Completing the square for He₂H⁴⁺ as a bent triatomic

Nuclei 1–3, of charges 2, 2, 1, are fixed in the xy plane with R₁₂ = 1.5, R₂₃ = 1.5 and an angle of 90° at 2, which the x axis bisects. An electron in ℝ³, at distances r₁, r₂, r₃ from them, has H = −½Δ − 2/r₁ − 2/r₂ − 1/r₃ in atomic units. We bound its ground energy E from below by an inequality that holds point by point.

Bounds are rounded outwards (lower ones down, upper ones up). Gaps, and the percentages of them closed, come from the printed numbers.

For any real vector field F, ‖∇ψ + Fψ‖² ≥ 0 shows that E is at least the infimum of W = V + ½div F − ½|F|², V being H's potential. With unit vectors uᵢ pointing away from the nuclei, div uᵢ = 2/rᵢ. So F = 2u₁ + 2u₂ + u₃ cancels V exactly, but reaches |F| = 5 far away and proves only E ≥ −12.5.

The point group is Cs, and no two sites are equivalent. The distances are
site | to 1 | to 2 | to 3
1 | 0 | 1.5 | 2.12
2 | 1.5 | 0 | 1.5
3 | 2.12 | 1.5 | 0

Keep those cusps but let F = Σ fᵢuᵢ weaken with tᵢ = rᵢ/(rᵢ + 1.5). Then V + ½div F = Σ [(fᵢ − Zᵢ)/rᵢ + ½uᵢ·∇fᵢ], Zᵢ being the charges. Tuning the coefficients, and then searching among round ones nearby, gives
f₁ = 2 − 3t₁ − 3.5t₁² + 3.5t₁t₂ + 2t₁t₃,
f₂ = 2 − 3.5t₂ − 3.5t₂² + 5t₂t₁ + 3t₂t₃,
f₃ = 1 − t₃ − t₃².
Far away every t is 1, so Σ fᵢ = 1 + 3 + (−1) = 3 and W = −4.5. At some nearer points, in floating point, with W from the two rounded columns before it:
point | all tᵢ | all fᵢ | V + ½div F | ½F² | W
centroid | 0.43 0.32 0.43 | 0.92 1.61 0.39 | −3.290 | 0.846 | −4.136
midway 1–2 | 0.33 0.33 0.53 | 1.35 1.53 0.19 | −3.380 | 0.049 | −3.429
midway 2–3 | 0.53 0.33 0.33 | 0.41 1.66 0.56 | −2.971 | 0.892 | −3.863
midway 1–3 | 0.41 0.41 0.41 | 1.10 1.32 0.41 | −3.110 | 1.110 | −4.220
1.5 beyond 1, seen from the centroid | 0.50 0.66 0.70 | 1.49 1.21 −0.20 | −0.972 | 3.086 | −4.058
At a nucleus W stays finite, but can depend on the direction of approach: −4.23 ± 0.25 at 1, −3.91 ± 0.60 at 2 and −4.00 ± 0.25 at 3. The lowest value that a search finds is −4.653, at the distances 1.5, 0.58, 1.7 from the nuclei. Points prove nothing between them, so interval arithmetic covers space, up to symmetry, with about 40000 boxes, and proves W ≥ −4.66 in all of them and beyond. Hence E ≥ −4.66.

W is concave in the coefficients, so tuning them is a convex problem. The proved floors below come from unrounded coefficients, tuned with a penalty on their size and a margin far away to spare boxes; the last column is the optimum without those, on sample points and uncertified. If ten million boxes give no proof, the penalty is raised, and the table counts only the last try. Gaps are measured from the top of −4.255 ≤ E ≤ −4.242, which 13 Sturmian shells give in 1.5 s.
terms in fᵢ | coefficients | E ≥ | gap/(−E) | boxes | time | optimum
tᵢ | 3 | −7.95 | 87% | 2000 | 0.3 s | −7.90
up to tᵢ² | 6 | −6.68 | 57% | 6000 | 0.4 s | −6.58
up to tᵢ⁴ | 12 | −5.01 | 18% | 70000 | 0.6 s | −5.00
up to tᵢ², tᵢtⱼ | 12 | −4.63 | 9.1% | 40000 | 1.0 s | −4.61
up to tᵢ³, tᵢtⱼ | 15 | −4.56 | 7.5% | 80000 | 1.0 s | −4.55
up to tᵢ⁴, tᵢtⱼ, tᵢ²tⱼ, tᵢtⱼ² | 30 | −4.327 | 2.0% | 1000000 | 4.0 s | −4.324

From the optimum −6.58, two more powers of tᵢ close 68% of the gap, and the products tᵢtⱼ instead close 84%. Leaving out one product lowers the optimum −4.61 to −5.03 for t₁t₂ (1.5 apart), but widens the fourth row's optimal gap by under a fifth for t₁t₃ (2.12 apart) or t₂t₃ (1.5 apart).